Two-electron density-matrix bounds for SH, (7e, 5o)

The bond length is set to 1.35 Å. H is the Coulomb Hamiltonian of 7 electrons in the 5 natural orbitals of a ²B₂ CASSCF/cc-pVDZ solution, with 5 inner orbitals (3 a₁, 1 b₁, 1 b₂) kept full. This finite model is defined by its integrals in double precision, and its lower bounds say nothing about the continuum.

Orbitals (C2v labels; main atomic weights):
1 (b₁): S 3pπ
2 (a₁): S 3sσ
3 (a₁): σ; S 3p 59%, H 1s 39%
4 (b₂): S 3pπ
5 (a₁): σ*; H 1s 48%, S 3p 38%

The determinant Φ with occupations |22210⟩ and unpaired spins up lies at −398.0844 hartree. E is H's lowest doublet eigenvalue, in millihartree (mEh) from there, and −E will be called the correlation energy. How closely does each positivity condition bound E, and what does it forbid?

Energy bounds are rounded outwards (lower ones down, upper ones up). The gaps and percentages that follow come from the printed numbers, and are rounded up where marked ≤.

⟨H⟩ is linear in the one- and two-electron density matrices (the moments), so its minimum under conditions that every state obeys is a lower bound, here certified in interval arithmetic. The minimizing moments are called the optimum. With annihilators a, occupations n = a†a and their total N, ⟨B†B⟩ ≥ 0 for any linear combination B of monomials aa (D), a†a† (Q) or a†a (G). With S_z = S = 1/2, the sum rules are ⟨X(N↑ − 4)⟩ = ⟨X(N↓ − 3)⟩ = ⟨XS₊⟩ = 0 for X = 1 or a†a. They fix 6 ↑↑, 12 ↑↓ and 3 ↓↓ electron pairs, and 0, 2 and 1 hole pairs. The 165 distinct moments fill blocks of these sizes.
operators | A₁ | A₂ | B₁ | B₂
D, Q, ΔS_z = 0 | 11 | 2 | 6 | 6
D, Q, ΔS_z = ±1 | 3 | 1 | 3 | 3
G, ΔS_z = 0 | 22 | 4 | 12 | 12
G, ΔS_z = ±1 | 11 | 2 | 6 | 6

H couples Φ by V = 138 mEh to a function with occupations |22012⟩ that lies Δ = 1225 above it, so those two alone reach about Δ/2 − √(V² + Δ²/4) = −15. Full CI (10 ²B₂ functions) gives a state Ψ with the leading weights |22210⟩ 0.9845, |22012⟩ 0.0120, |21211⟩ 0.0022, |20212⟩ 0.0005, |22111⟩ 0.0005, |02212⟩ 0.0002 and occupations 2.000, 1.997, 1.976, 1.000, 0.028. Ψ proves E ≤ −19.3659 and is numerically exact, so a lower bound's gap to that is its own slack.

In the ladder, Pauli caps each spin orbital at one electron. An eigenvalue is the least value of a condition's mean square over B with coefficients of norm 1, and the last column has those below −10⁻⁵ of the next two conditions, at each optimum.
conditions | E ≥ | gap | gap over −E | seconds | eigenvalues
D | −2790 | 2770.6341 | 14307% | 0.03 | Q −2.5, G −8.7
D+Pauli | −1335 | 1315.6341 | 6794% | 0.03 | Q −1.0, G −3.6
DQ | −22.53 | 3.1641 | 16% | 0.05 | G −0.012
DG | −23.20 | 3.8341 | 20% | 0.08 | Q −0.015
DQG | −19.3660 | 0.0001 | ≤ 0.00052% | 0.1 | –

D alone lets orbital 3 [σ] hold 3.42 electrons, and Pauli closes 53% of the D gap.

The D+Pauli optimum violates Q, for example on orbitals 3 [σ] and 4 [S 3pπ]. For B = a†₃↑a†₄↑, B†B = (1−n₃↑)(1−n₄↑) = 1 − n₃↑ − n₄↑ + n₃↑n₄↑ has the rounded mean 0.000 in Ψ, but −0.981 in that optimum. In all, Q closes 99.8% of the D+Pauli gap. Imposing this inequality alone gives E ≥ −1327, or 0.6% of the gain from Q. All of Q on these 2 orbitals gives E ≥ −1302, or 2.5% of that gain.

The DQ optimum violates G, for example on orbitals 3 [σ] and 5 [σ*]. Take B₁ = a†₅↑a₃↑ and B₂ = a†₃↓a₅↓.
rounded mean of | Ψ | DQ
B₁†B₁ = n₃↑(1−n₅↑) = n₃↑ − n₃↑n₅↑ | 0.985 | 0.981
B₂†B₂ = (1−n₃↓)n₅↓ = n₅↓ − n₃↓n₅↓ | 0.012 | 0.005
B₁†B₂ = a†₃↑a₅↑a†₃↓a₅↓ = a†₃↑a†₃↓a₅↓a₅↑ | −0.109 | −0.118
For B = B₁ + 6B₂, the last column gives ⟨B†B⟩ = 0.981 + 36×0.005 − 12×0.118 = −0.255, against 0.109 in Ψ. In all, G closes 99.997% of the DQ gap. Imposing this 2×2 block alone gives E ≥ −21.306, or 39% of the gain from G. All of G on these 2 orbitals gives E ≥ −20.428, or 66% of that gain.

The DG optimum violates Q, for example on orbitals 3 [σ] and 5 [σ*]. For B = a†₃↑a†₅↑, B†B = (1−n₃↑)(1−n₅↑) = 1 − n₃↑ − n₅↑ + n₃↑n₅↑ has the rounded mean 0.000 in Ψ, but −0.003 in that optimum. In all, Q closes 99.997% of the DG gap. Imposing this inequality alone gives E ≥ −22.78, or 11% of the gain from Q. All of Q on these 2 orbitals gives E ≥ −22.41, or 21% of that gain.

The optima's moments, here and above, are uncertified. In this selection, n with no arrow counts both spins.
rounded mean of | Ψ | DQG | DQ
n₁ | 2.000 | 2.000 | 1.993
n₂ | 1.997 | 1.997 | 1.992
n₃ | 1.976 | 1.976 | 1.972
n₄ | 1.000 | 1.000 | 1.012
n₅ | 0.028 | 0.028 | 0.030
a†₅↑a†₅↓a₃↓a₃↑ | −0.109 | −0.109 | −0.118
a†₅↑a†₅↓a₂↓a₂↑ | −0.023 | −0.023 | −0.029
a†₅↑a†₅↓a₁↓a₁↑ | −0.015 | −0.015 | −0.031

So −19.3660 ≤ E ≤ −19.3659.